Li₃H⁹⁺ as a long rectangle: a lower bound from the local energy of a combination of Slater functions

An electron moves around these fixed nuclei, with positions (x, y, z) in bohr:
  1: charge 1 at (1.32, 0.66, 0)
  2: charge 3 at (1.32, −0.34, 0)
  3: charge 3 at (−0.68, 0.66, 0)
  4: charge 3 at (−0.68, −0.34, 0)
E is the ground-state energy. In atomic units, without the constant repulsion between the nuclei, H = −∇²/2 + V, where V is the sum over the nuclei of −(charge)/(distance from the nucleus). Write Δ for ∇².
A variational calculation with many Gaussians gives E ≈ −10.132 (computed). The task is to prove a lower bound without a basis set.

Terms that are alike share a coefficient, and are written as sums:
  Σ is over all the nuclei
  Σ_C is over nucleus 3
  Σ_D is over nucleus 4
  Σ_L is over the pair (3, 4), 1.0 apart
  Σ_M is over the pair (1, 3), 2.0 apart
  Σ_O is over the pair (1, 4), 2.2 apart
  Σ_P is over the pair (2, 3), 2.2 apart
Inside a sum, a is the electron's distance from the first nucleus and b from the second. So |∇a| = 1 and Δa = 2/a, and c = ∇a·∇b is the cosine of the angle between the directions to the two nuclei. Also r² = x² + y² + z².

For a positive function P, which may have cusps but no kink across a surface, the local energy of φ = P is
  W = Hφ/φ = V − ΔP/(2P).
For any state ψ, integration by parts gives ⟨ψ|H − W|ψ⟩ = ∫|∇ψ − ψ∇φ/φ|²/2 ≥ 0, so E ≥ inf W (Barta's inequality). If P is a linear combination of fixed functions, W ≥ a given bound is one linear constraint on the coefficients for each point, so the best bound comes from linear programs, and needs no integrals. Only a few constraints are active. Adding a multiple of f to P changes W at the rate ((V − W)f − Δf/2)/P. The sum of these rates, weighted by the active constraints' Lagrange multipliers, is the rate at which the best bound starts to change, so it gives the coefficient's sign. The exception is an f that outgrows P far away, as a negative coefficient would then make P negative. Limits are for ε → 0⁺. Where W diverges, the constraint is that its leading coefficient is not negative, and the rates are those of that coefficient. The rates use the printed coefficients. Multipliers and optimized values are only computed. The multipliers add up to 1, apart from those where W diverges, and negligible ones are left out. “Proved” means that P > 0 and W ≥ the bound were verified for all configurations by interval arithmetic on boxes, with 1/r as a coordinate far away, and with each pole bounded through its coefficient. Proved bounds are rounded down, and the gaps and their percentages come from the bounds and E as printed.

Far away, W tends to −k²/2 if P falls off as exp(−kr), so the bound can only approach E if k ≤ √(−2E) ≈ 4.50. Start with equal orbitals on all the nuclei, P = Σ(exp(−4.3a)). At a nucleus, W has a pole with coefficient 4.3/P minus the charge. For one nucleus of each kind:
  nucleus 1: P ≈ 1.014, coefficient 3.241
  nucleus 2: P ≈ 1.014, coefficient 1.241
  nucleus 3: P ≈ 1.014, coefficient 1.241
  nucleus 4: P ≈ 1.014, coefficient 1.241
No pole is negative, and E ≥ −14.7 is proved, which leaves a gap of 4.6 to the computed E. W is lowest at (−0.6, 0.16, 0), 0.51 from nuclei 3 and 4, which is constraint (1).

Each new term comes from a scan of simple ones, with exponents and constants sized from the variational calculation. Every candidate in turn is added, with all the coefficients roughly optimized, and is set aside if that fails or makes them very large. One of the rest is picked by how close its bound comes to the computed E, with a penalty for a long formula. The other candidates shown are sampled afterwards, favouring those that gain, but leaving out any that beat it or nearly tie. Pairs of the candidates shown are tried too, though some may be skipped. A pair is kept only if it looks clearly better than those tried that include the term picked and have no tiny coefficient. These tries are reported only when they are adopted.

Round 1. About 210 candidates are tried for a term βf, including these:
  f = Σ_M(ab exp(−3a − 3b)), Δf = Σ_M((2a/b + 2b/a − 6a(2 + c) − 6b(2 + c) + 2c + 18ab(1 + c)) exp(−3a − 3b)).
  f = Σ_L(ab exp(−2.15a − 2.15b)), Δf = Σ_L((2a/b + 2b/a − 4.3a(2 + c) − 4.3b(2 + c) + 2c + 9.245ab(1 + c)) exp(−2.15a − 2.15b)). It outgrows P far away, so β ≥ 0.
  f = Σ_D(a³ exp(−4.3a)), Δf = Σ_D((12a − 34.4a² + 18.49a³) exp(−4.3a)). It outgrows P far away, so β ≥ 0.
  f = Σ_P((a − b)² exp(−2.15a − 2.15b)), Δf = Σ_P((4(a − b)/a − 4.3(a − b)²/a − 4(a − b)/b − 4.3(a − b)²/b + 4(1 − c) + 9.245(1 + c)(a − b)²) exp(−2.15a − 2.15b)).
With all the coefficients optimized again:
  f | rate at (1) | best β | bound
  Σ_M(ab exp(−3a − 3b)) | 0.0056 | 200 | −14.2
  Σ_L(ab exp(−2.15a − 2.15b)) | 0.69 | 4.2 | −12.9
  Σ_D(a³ exp(−4.3a)) | 0.14 | 1.6 | −14.5
  Σ_P((a − b)² exp(−2.15a − 2.15b)) | 0.18 | no gain (meaning under about 1% of what is left to gain)
Keep Σ_L(ab exp(−2.15a − 2.15b)), so that P = Σ(exp(−4.3a)) + β Σ_L(ab exp(−2.15a − 2.15b)).
With β = 4, E ≥ −13 is proved, which leaves a gap of 2.9.
At the optimum, the active constraint is:
  (1) (−0.653, −0.0217, 0.0001), 0.32 from nucleus 4: multiplier 1

Round 2. About 200 candidates are tried for a term γf, including these:
  f = Σ_M((b² − a²) exp(−6b)), Δf = Σ_M((12a²/b − 36b − 36a² + 24ac + 36b²) exp(−6b)).
  f = Σ_L(exp(−2.15a − 4.3b)), Δf = Σ_L((−4.3/a − 8.6/b + 4.6225(5 + 4c)) exp(−2.15a − 4.3b)).
  f = Σ_L(exp(−3a − 3b)), Δf = Σ_L((−6/a − 6/b + 18 + 18c) exp(−3a − 3b)).
  f = Σ_C(a exp(−6a)), Δf = Σ_C((2/a − 24 + 36a) exp(−6a)).
  f = Σ_C(a exp(−15a)), Δf = Σ_C((2/a − 60 + 225a) exp(−15a)).
With all the coefficients optimized again:
  f | rate at (1) | best γ | bound
  Σ_M((b² − a²) exp(−6b)) | 2.0 | 0.064 | −12.79
  Σ_L(exp(−2.15a − 4.3b)) | 1.6 | 5.6 | −12.63
  Σ_L(exp(−3a − 3b)) | 1.3 | 4.1 | −12.58
  Σ_C(a exp(−6a)) | −0.15 | no gain
  Σ_C(a exp(−15a)) | −0.0044 | no gain
Keep Σ_L(exp(−3a − 3b)), so that P = Σ(exp(−4.3a)) + β Σ_L(ab exp(−2.15a − 2.15b)) + γ Σ_L(exp(−3a − 3b)).
With γ = 4 and β = 9, E ≥ −12.6 is proved, which leaves a gap of 2.5.

Round 3. So far k = 4.3. Try other values in P = Σ(exp(−ka)) + β Σ_L(ab exp(−0.5ka − 0.5kb)) + γ Σ_L(exp(−3a − 3b)), optimizing the coefficients for each:
  k = 3.2: −11.51
  k = 3.6: −11.31
  k = 3.9: −11.66
  k = 4.2: −12.33
  k = 4.3: −12.58
  k = 4.5: −13.10
Keep k = 3.6, so that P = Σ(exp(−3.6a)) + β Σ_L(ab exp(−1.8a − 1.8b)) + γ Σ_L(exp(−3a − 3b)).
With γ = 3 and β = 2, E ≥ −11.32 is proved, which leaves a gap of 1.2.

So far, P = Σ(exp(−3.6a)) + 2 Σ_L(ab exp(−1.8a − 1.8b)) + 3 Σ_L(exp(−3a − 3b))
gives E ≥ −11.32. The gap is 12% of the binding energy, −E.

The search went further. Those steps are left out, as each gained little or was not proved, but they did lead to a better bound. The best one proved is E ≥ −11.16, which leaves a gap of 1.0, and comes from
  P = Σ(exp(−3.6a)) + 2 Σ_L(ab exp(−1.8a − 1.8b)) + 3 Σ_L(exp(−3a − 3b)) − 0.02 Σ_O(a² exp(−3.6b)).